One electron in CH₂⁷⁺, with neighbouring nuclei 0.8 bohr apart

Nuclei of charges 6, 1 and 1 are fixed with the last two 0.8 bohr from the first, at 120°. In atomic units and in the continuum, an electron has h = −∇²/2 − Σ Zₖ/rₖ. Bound its lowest level E.

Final and intermediate bounds are rounded outwards (lower ones down, upper ones up), with their coefficients rounded in the safe direction and distances between nuclei down. Gaps come from the printed bounds.

1. The united atom. With kinetic shares 3/4, 1/8, 1/8, h is an average of atoms of charge 8, so E ≥ −8²/2 = −32.

2. One function on each nucleus. With K = (κ² − ∇²)/2, each 1/rₖ is K/κ on e^(−κrₖ) and at most K/(2κ) on its K-orthogonal complement (Coulomb Sturmians). In K's inner product their normalized overlap is S = (1 + κd)e^(−κd) at distance d. So h's nth level is at least −κ²/2 if Σ Zₖ + λₙ ≤ 2κ, where λₙ is the nth largest eigenvalue of SₖₗZₗ.
At κ = 7.02, S is at most 0.0241 (d = 0.8) and 0.0007 (d = 0.8√3), and λ₁ is at most the largest row sum with the weights 1, 0.029, 0.029:
nucleus 1: 6 + 0.058·0.0241 ≤ 6.002
nuclei 2 and 3: 1 + (6·0.0241 + 0.029·0.0007)/0.029 ≤ 5.987
As 8 + 6.002 ≤ 2·7.02, E ≥ −7.02²/2 ≥ −24.65.

3. A ball around each nucleus. For any vector field F, −∇² ≥ div F − F². Take F outward, of size Z(1 − x²) with x = r/a, in disjoint balls of radius a, and zero outside. In a ball that leaves the potential −W, with W ≤ Z²(1 − x²)²/2 + 2Zx/a + Σ Zₖ/(dₖ − ax), summed over the other nuclei at distances dₖ. That sum is convex, so it lies below its chord. The resulting quartic is convex for x ≥ 0.6, and below that x² − x⁴/2 ≥ 0.82x². Outside the balls the attraction is harmonic, so it peaks on a surface, where it's below W. Hence E ≥ −max W.
Nucleus 1, a = 0.56: the chord runs from 2/0.8 = 2.5 to 2/0.24 ≤ 8.334, so
W ≤ 20.5 + 27.27x − 36x² + 18x⁴ ≤ max(20.5 + 27.27²/(4·29.52), 29.77) = 29.77.
Nuclei 2 and 3, a = 0.24: the chord runs from 6/0.8 + 1/1.385 ≤ 8.223 to 6/0.56 + 1/1.145 ≤ 11.59, so
W ≤ 8.723 + 11.71x − x² + x⁴/2 ≤ max(8.723 + 0.6·11.71 − 0.36·0.82, 19.933) ≤ 19.94.
So E ≥ −29.77.

4. A trial state. Put e^(−s) at nucleus 1, with s = 6r. Its kinetic energy is (1/2)·6², and its potential is 6·v(s), with v = 1/s − (1/s + 1)e^(−2s).
Charge 6 at the centre: v = 1.
Charge 2 at distance 0.8: s = 4.8 and v ≥ 0.20825.
So E ≤ (1/2)·6² − 6·(6 + 2·0.20825) ≤ −20.49.

Result: −24.65 ≤ E ≤ −20.49. Relative to the trial state's total binding, 20.49, the gaps are 56.2% (united atom), 20.3% (Sturmians) and 45.3% (balls). The nuclei repel by 12/0.8 + 1/(0.8√3) ≥ 15.72, so the total is at least −8.93, above the −18 of separated nuclei.

Second case. Nuclei of charges 6, 1 and 1 are fixed with the last two 1.65 bohr from the first, at 120°.

1. The united atom. As in the last case.

2. A ball around each nucleus.
Nucleus 1, a = 1.155: the chord runs from 2/1.65 ≤ 1.213 to 2/0.495 ≤ 4.041, so
W ≤ 19.213 + 13.22x − 36x² + 18x⁴ ≤ max(19.213 + 13.22²/(4·29.52), 14.433) ≤ 20.70.
Nuclei 2 and 3, a = 0.495: the chord runs from 6/1.65 + 1/2.857 ≤ 3.987 to 6/1.155 + 1/2.362 ≤ 5.619, so
W ≤ 4.487 + 5.673x − x² + x⁴/2 ≤ max(4.487 + 0.6·5.673 − 0.36·0.82, 9.66) = 9.66.
So E ≥ −20.7.

3. A trial state. Put e^(−s) at nucleus 1, with s = 6r. Its kinetic energy is (1/2)·6², and its potential is 6·v(s), with v = 1/s − (1/s + 1)e^(−2s).
Charge 6 at the centre: v = 1.
Charge 2 at distance 1.65: s = 9.9 and v ≥ 0.10101.
So E ≤ (1/2)·6² − 6·(6 + 2·0.10101) ≤ −19.21.

Result: −20.7 ≤ E ≤ −19.21. Relative to the trial state's total binding, 19.21, the gaps are 66.6% (united atom) and 7.8% (balls). The nuclei repel by 12/1.65 + 1/(1.65√3) ≥ 7.62, so the total is at least −13.08, above the −18 of separated nuclei.

Third case. Nuclei of charges 6, 1 and 1 are fixed with the last two 2 bohr from the first, at 120°.

1. The united atom. As in the last case.

2. A ball around each nucleus.
Nucleus 1, a = 1.4: the chord runs from 2/2 = 1 to 2/0.6 ≤ 3.334, so
W ≤ 19 + 10.91x − 36x² + 18x⁴ ≤ max(19 + 10.91²/(4·29.52), 11.91) ≤ 20.01.
Nuclei 2 and 3, a = 0.6: the chord runs from 6/2 + 1/3.464 ≤ 3.289 to 6/1.4 + 1/2.864 ≤ 4.635, so
W ≤ 3.789 + 4.680x − x² + x⁴/2 ≤ max(3.789 + 0.6·4.680 − 0.36·0.82, 7.969) ≤ 7.97.
So E ≥ −20.01.

3. A trial state. Put e^(−s) at nucleus 1, with s = 6r. Its kinetic energy is (1/2)·6², and its potential is 6·v(s), with v = 1/s − (1/s + 1)e^(−2s).
Charge 6 at the centre: v = 1.
Charge 2 at distance 2: s = 12 and v ≥ 0.083333.
So E ≤ (1/2)·6² − 6·(6 + 2·0.083333) ≤ −18.99.

Result: −20.01 ≤ E ≤ −18.99. Relative to the trial state's total binding, 18.99, the gaps are 68.5% (united atom) and 5.4% (balls). The nuclei repel by 12/2 + 1/(2√3) ≥ 6.28, so the total is at least −13.73, above the −18 of separated nuclei.